The spin of five strongly repelling electrons on a seven-site cluster with 11 bonds

The seven sites have one orbital each, and the 11 bonds are 1–2–3–4–5–6, 1–4, 1–6, 1–7, 2–4, 2–5 and 2–6. The Hamiltonian is H = −t Σ hᵢⱼ + U Σ nᵢ↑nᵢ↓, where hᵢⱼ = Σσ (c†ᵢσ cⱼσ + h.c.) hops along a bond. Here t = −1, so energies are in units of |t|.

This finite Hubbard model holds five electrons, and E(S) is its lowest energy with total spin S. Which spin does the ground state have at large U, and from which U on can that be proved?

Each U that suffices for the proof is rounded up, as are bounds marked ≤. Ratios come from the printed numbers.

The one-electron levels are −2.29571, −1.47865, −0.78788, −0.42944, 0.56118, 0.87201 and 3.55849. The fully polarized state fills the lowest five, for an energy of −4.4305 at any U. Let T be the hopping, P project on states with no doubly occupied site, and Q = 1 − P. At U = ∞ only PTP is left.

S | multiplets in P | in Q | lowest of T | lowest of PTP
1/2 | 105 | 385 | −8.3366 | −4.54473
3/2 | 84 | 140 | −7.2874 | −4.56572
5/2 | 21 | 0 | −4.4305 | −4.43049

The quartet wins at U = ∞, and since that state feels no repulsion, its energy E* ≈ −4.56572 is an upper bound at every U. For another spin, let γ be the height of PTP above E*, and κ the depth of T below E*, so that Q(H − E*)Q ≥ U − κ. With B = QTP, the Schur complement shows that this spin lies above E* once U > κ + ‖B(PTP − E*)⁻¹B†‖, and more crudely once U > κ + ‖B‖²/γ. For S = 1/2 the crude value is about 3.7709 + 21.78/0.02099. Keeping all of QHQ gives the exact U at which the spin passes E*. Each value is rounded up and verified (0.1 s in all), and covers every larger U. S = 5/2 has no states in Q, and stays above E*.

S | κ | γ | ‖B‖² | U that suffices: crude | with the resolvent | with all of QHQ
1/2 | 3.7709 | 0.02099 | 21.78 | 1042 | 289 | 283

So the ground state is a quartet for every U ≥ 283. The crude test asks for 3.7 times that, and the resolvent for 1.02 times. The quartet's own energy is lower at finite U, and an upper bound found at one U holds for all smaller U. Using it in place of E* extends the proof a step at a time.

from U | E(3/2) ≤ | first other spin to reach it | proved down to U
283 | −4.5863 | 1/2 | 144
144 | −4.6064 | 1/2 | 96.6
96.6 | −4.6265 | 1/2 | 73
73 | −4.6464 | 1/2 | 58.8
58.8 | −4.6661 | 1/2 | 49.3
49.3 | −4.6857 | 1/2 | 42.5
42.5 | −4.7051 | 1/2 | 37.4
37.4 | −4.7243 | 1/2 | 33.5

Together these prove S = 3/2 for all U ≥ 33.5, where we stop. Uncertified values of E(S) − E*, for the spins that depend on U, are:

U | S = 1/2 | S = 3/2
10 | −0.584 | −0.584
20 | −0.281 | −0.298
50 | −0.099 | −0.118
100 | −0.039 | −0.059
200 | −0.009 | −0.029
500 | 0.009 | −0.012
1000 | 0.015 | −0.006

Other electron numbers N < 7 go the same way. Near ties at U = ∞ are left undecided.

N | E* | other S | κ | γ | ‖B‖² | U with the resolvent | with all of QHQ
2 | −3.7852 (S = 0) | 1 | −0.0108 | 0.0108 | 0.00 | 0 | 0
3 | −4.8647 (S = 1/2) | 3/2 | −0.3025 | 0.3025 | 0.00 | 0 | 0
4 | −5.0712 (S = 1) | 0 | 2.4775 | 0.1053 | 20.53 | 51.8 | 46.5
4 | the same | 2 | −0.0795 | 0.0795 | 0.00 | 0 | 0
6 | −3.558 (S = 2 or 3, within 0.01) | – | – | – | – | – | –